The best shape of cluster for the ionic Hubbard model on the decorated honeycomb lattice at n = 1

Spin-½ electrons move on an infinite two-dimensional lattice with sites A, B, C, D and E in each cell. Each cell's bonds, with the far end's cell offset in brackets, are A–C, B–C, B–D, B–E, D–A(1,0), E–A(0,1). Coordination numbers are 3 for A and B, and 2 for C, D and E.

  H = −Σ_bonds t T_ij + Σ_sites [(U/2) q_i² + ε q_i],

with T_ij = Σ_σ (c†_iσ c_jσ + h.c.) and q_i = n_i − 1. Here t = 1 and U = 6; ε = −3 on A and B; ε = 3 on C, D and E. There is n = 1 electron per site, and e is the ground-state energy per site.

Which of these clusters of five sites gives the highest lower bound on e? Sites are named by position, so B10 is site B of cell (1,0).
  (a) A00 B00 C00 D00 A10
  (b) B01 C01 D01 E10 A11
  (c) A00 B00 C00 D00 E00

Bounds are rounded outwards (lower ones down, upper ones up). Gaps come from the printed numbers.

Averaging a ground state over the lattice's symmetries keeps its energy and gives equivalent terms equal means. The equivalent sites are A ~ B and C ~ D ~ E. So if a cluster operator h has the same total coefficient, for each type of term, as one cell of H − μ Σ q_i, then 5e = ⟨h⟩, which is at least the lowest level λ of h over all sectors of particle number and Sᶻ. Each bound has its own best μ, and a cluster's means refer to a mixture of the lowest states of h with the right density. A cell has six bonds, so with the sites numbered as listed, equal weights are:
cluster | bonds | shape | weight of a bond | of a site (A, C)
(a) | 13 23 24 45 | path | 3/2 | 2/3, 3/2
(b) | 12 13 35 45 | path | 3/2 | 1, 1
(c) | 13 23 24 25 | tree | 3/2 | 1, 1

Upper bounds come from trial states. Uncorrelated sites, filled at random so as to minimize just the on-site terms, have energy 0. A Hartree–Fock state (local spins up to 0.27, a net spin of 0.10 per site) gives e ≤ −0.8257. Separate strips holding 17/18 of the bonds, in matrix-product states of bond dimension 120, give e ≤ −0.8750. A gap is the distance from a lower bound to −0.8750, relative to the energy 0.8750 gained over the uncorrelated sites.

Each bound is at its best μ. N lists the particle numbers in one optimal mixture, with uncertified probabilities.
cluster | equal weights | optimized weights | gap | N | seconds
(a) | −1.2775 | −1.1666 | 33% | 5 (0.13), 6 (0.87) | <0.1
(b) | −1.1880 | −1.1535 | 32% | 5 | 0.1
(c) | −1.1624 | −1.0026 | 15% | 4 (0.20), 5 (0.60), 6 (0.20) | 0.2

Cluster (c) is best either way. Reweighting helps (c) most, by 0.1598.

The weights of (a), at μ = 0.76, round to
  h = −1.16(T_13 + T_45)/2 − 4.84(T_23 + T_24)/2 + 0.32(q_1² + q_5²)/2 + 5.68 q_2² + 9(q_3² + q_4²)/2 − 0.06(q_1 + q_5)/2 − 7.46 q_2 + 6.72(q_3 + q_4)/2.
With 0, 1, 2, … electrons the lowest levels are about 15.80, 1.75, −4.23, −5.20, −5.67, −5.832, −5.833, −5.14, −2.89, 5.21, 14.20. The proved minimum gives e ≥ −5.8326/5 ≥ −1.1666.

The weights of (b), at μ = 0.7, round to
  h = −2.16(T_12 + T_45)/2 − 3.84(T_13 + T_35)/2 + 6(q_1² + q_5²)/2 + 2.19(q_2² + q_4²)/2 + 6.81 q_3² − 7.4(q_1 + q_5)/2 + 1.8(q_2 + q_4)/2 + 5.1 q_3.
The levels are about 15.50, 7.48, 0.32, −3.58, −5.747, −5.767, −5.21, −3.46, −1.19, 2.03, 14.50. The proved minimum gives e ≥ −5.7674/5 ≥ −1.1535.

For (c), at μ = 0.51, h is the sum over rows of the coefficient times the average of the operators.
operators | equal share | mean at equal shares (uncertified) | optimized coefficient, rounded
T_ij, total −6:
  T_13 | 1/4 | 1.50 | −0.21
  T_23 | 1/4 | 0.69 | −2.07
  T_24, T_25 | 1/2 | 1.03 | −3.72
q_i² on A and B, total 6:
  q_1² | 1/2 | 0.53 | −0.14
  q_2² | 1/2 | 0.49 | 6.14
q_i² on C, D and E, total 9:
  q_3² | 1/3 | 0.49 | 3.87
  q_4², q_5² | 2/3 | 0.28 | 5.13
q_i on A and B, total −7.02:
  q_1 | 1/2 | 0.51 | −0.03
  q_2 | 1/2 | 0.43 | −6.99
q_i on C, D and E, total 7.47:
  q_3 | 1/3 | −0.44 | 2.94
  q_4, q_5 | 2/3 | −0.25 | 4.53
The levels are about 14.55, 0.58, −4.60, −4.993, −5.012, −5.013, −5.019, −2.82, 1.91, 7.90, 15.45. The proved minimum gives e ≥ −5.0188/5 ≥ −1.0038. A separate certificate, not shown, has less rounded coefficients, and its own minimum over all particle numbers gives −1.0026. Equal weights let ⟨T_13⟩ exceed ⟨T_23⟩ by 0.81, and the optimum brings both to about 0.93.

The gap 0.1276 of (c) splits among the terms of H by the difference of their uncertified means:
term | coefficient per site | mean in the bound | in the best trial state | part of the gap
T_ij | −1.2 | 0.9283 | 0.8032 | 0.150
q_i² on A and B | 1.2 | 0.5033 | 0.5464 | 0.052
q_i² on C, D and E | 1.8 | 0.3408 | 0.3765 | 0.064
q_i on A and B | −1.2 | 0.4608 | 0.5186 | −0.069
q_i on C, D and E | 1.8 | −0.3072 | −0.3457 | −0.069

Two shapes can share H, each adding its own λ. Pairing (c) with (a) or (b) gains nothing at this precision.

Result: −1.0026 ≤ e ≤ −0.8750, a gap of 15%. The lower bound comes from the separate certificate for cluster (c). The best mean-field energy found, −0.8257, is too high by 0.0493 to 0.1769.

With U tripled, the optimized bounds become (a) −0.2495, (b) −0.2530 and (c) −0.2120, so the lead is unchanged.